Rydberg blockade on a 22-site fragment of the simple cubic lattice, at detuning Δ = 0

Among 22 atoms, the blockaded pairs are 1–3, 1–8, 2–3, 2–10, 3–4, 3–5, 3–11, 4–6, 4–12, 5–6, 5–14, 6–15, 7–8, 7–10, 8–9, 8–11, 8–16, 9–12, 9–17, 10–11, 10–13, 10–18, 11–12, 11–14, 11–19, 12–15, 12–20, 13–14, 13–21, 14–15, 14–22, 16–17, 16–19, 17–20, 18–19, 18–21, 19–20, 19–22, 21–22. No such pair may be doubly excited. In units of half the Rabi frequency, H = −Σ σˣᵢ − Δk on the allowed configurations, where k counts excited atoms and Δ = 0. Bound the lowest energy E₀.

Bounds, including those on Hψ/ψ, ⟨k⟩ and the cliques' levels, are rounded outwards (lower ones down, upper ones up). Widths come from the printed bounds.

Keeping the blockade only inside the cliques {1}, {2,3}, {4,6}, {5}, {7,10}, {8,16}, {9,17}, {11}, {12,20}, {13,14}, {15}, {18,19}, {21,22} enlarges the space, which can only lower the energy. Each clique is then a superatom whose drive grows as √size, with lowest level −√2 > −1.415 and −√1 = −1, so E₀ ≥ −9×1.415 − 4×1 = −16.735.

Off-diagonal elements are ≤ 0, so E₀ ≥ min Hψ/ψ for any ψ > 0 (Barta). The N(k) configurations with k excitations leave at most F(k) atoms free to be excited. Take ψ = 0.77ᵏ. Then Hψ/ψ (last column) is lowest for an excited set that leaves the most free:
k | N | F | −k/0.77 − 0.77F ≥
0 | 1 | 22 | −16.94
1 | 22 | 19 | −15.93
2 | 192 | 17 | −15.69
3 | 874 | 16 | −16.22
4 | 2303 | 13 | −15.21
5 | 3741 | 11 | −14.97
6 | 4005 | 10 | −15.5
7 | 3082 | 8 | −15.26
8 | 1842 | 6 | −15.01
9 | 873 | 5 | −15.54
10 | 316 | 4 | −16.07
11 | 81 | 2 | −15.83
12 | 13 | 1 | −16.36
13 | 1 | 0 | −16.89
So this ψ gives E₀ ≥ −16.94. From above, ψ = 0.85ᵏ weights the rows by N×0.7225ᵏ ≈ 1, 15.9, 100, 330, 628, 737, 570, 317, 137, 46.8, 12.2, 2.27, 0.263, 0.0146. The unrounded weights give ⟨k⟩ ≥ 5.076, so E₀ ≤ −(2/0.85)⟨k⟩ ≤ −11.94.

Now let ψ be any function of k. Barta gives E₀ ≥ −15.32 if every ratio r(k) = ψ(k+1)/ψ(k) has F(k)r(k) ≤ 15.32 − k/r(k−1). Rounding each down:
  r(0) = 15.32/22 → 0.696
  r(1) = (15.32 − 1/0.696)/19 → 0.73
  r(2) = (15.32 − 2/0.73)/17 → 0.74
  r(3) = (15.32 − 3/0.74)/16 → 0.704
  r(4) = (15.32 − 4/0.704)/13 → 0.741
  r(5) = (15.32 − 5/0.741)/11 → 0.779
  r(6) = (15.32 − 6/0.779)/10 → 0.761
  r(7) = (15.32 − 7/0.761)/8 → 0.765
  r(8) = (15.32 − 8/0.765)/6 → 0.81
  r(9) = (15.32 − 9/0.81)/5 → 0.841
  r(10) = (15.32 − 10/0.841)/4 → 0.857
  r(11) = (15.32 − 11/0.857)/2 → 1.242
  r(12) = (15.32 − 12/1.242)/1 → 5.658
and finally 15.32 − 13/5.658 ≈ 13 ≥ 0. This is a tridiagonal eigenproblem with squared off-diagonals (k+1)F(k) = 22, 38, 51, 64, 65, 66, 70, 64, 54, 50, 44, 24, 13. Rayleigh's upper bound replaces F(k) by its mean (k+1)N(k+1)/N(k), giving 22, 2²×192/22 ≈ 34.9, 3²×874/192 ≈ 41.0, 4²×2303/874 ≈ 42.2, 5²×3741/2303 ≈ 40.6, 6²×4005/3741 ≈ 38.5, 7²×3082/4005 ≈ 37.7, 8²×1842/3082 ≈ 38.3, 9²×873/1842 ≈ 38.4, 10²×316/873 ≈ 36.2, 11²×81/316 ≈ 31.0, 12²×13/81 ≈ 23.1, 13²×1/13 ≈ 13.0.

Or each excited atom brings its own factor:
atoms | neighbours | factor | true occupation ≈
1, 2, 7 | 1: {3,8} | 0.82 | 0.49
4, 5, 9, 13, 16, 18 | 4: {3,6,12} | 0.82 | 0.45
6, 17, 21 | 6: {4,5,15} | 0.57 | 0.02
15, 20, 22 | 15: {6,12,14} | 0.82 | 0.45
3, 8, 10 | 3: {1,2,4,5,11} | 0.57 | 0.002
12, 14, 19 | 12: {4,9,11,15,20} | 0.57 | 0.003
11 | 11: {3,8,10,12,14,19} | 0.82 | 0.46
Of the 17,346 configurations, none is worse than the first of these three:
  {1,2,4,5,7,9,11,13,15,16,18,20,22} excited, none free: −13/0.82 ≥ −15.854
  none excited, all free: −13×0.82 − 9×0.57 ≥ −15.790
  {3,6,8,10,12,14,17,19,21} excited, none free: −9/0.57 ≥ −15.790
So E₀ ≥ −15.854, against −16.94 with one factor.

Barta's and Rayleigh's bounds, each optimized separately, with parameters counted after symmetry and widths relative to the 13.1971 that driving provably gains:
  ψ(k), from the two tridiagonal eigenvalues (13 parameters): [−15.3127, −12.1103], 24%
  a factor per excited atom (7 parameters): [−15.8114, −13.1854], 20%
  × a function of k (19 parameters, 0.2 s): [−14.4961, −13.1884], 9.9%
  × a factor per free atom (26 parameters, 0.4 s): [−13.3759, −13.1964], 1.4%
  × second-neighbour pair factors (42 parameters, 1 s): [−13.2777, −13.1967], 0.61%
  eigenvector (all 17,346 configurations): [−13.1972, −13.1971]

Eigenvectors also give E₀ ≥ −11.803 at Δ = −0.25 and −14.8397 at 0.25. By concavity in Δ, the ground state's ⟨k⟩ lies between 4(13.1971 − 11.803) = 5.5764 and 4(14.8397 − 13.1971) = 6.5704.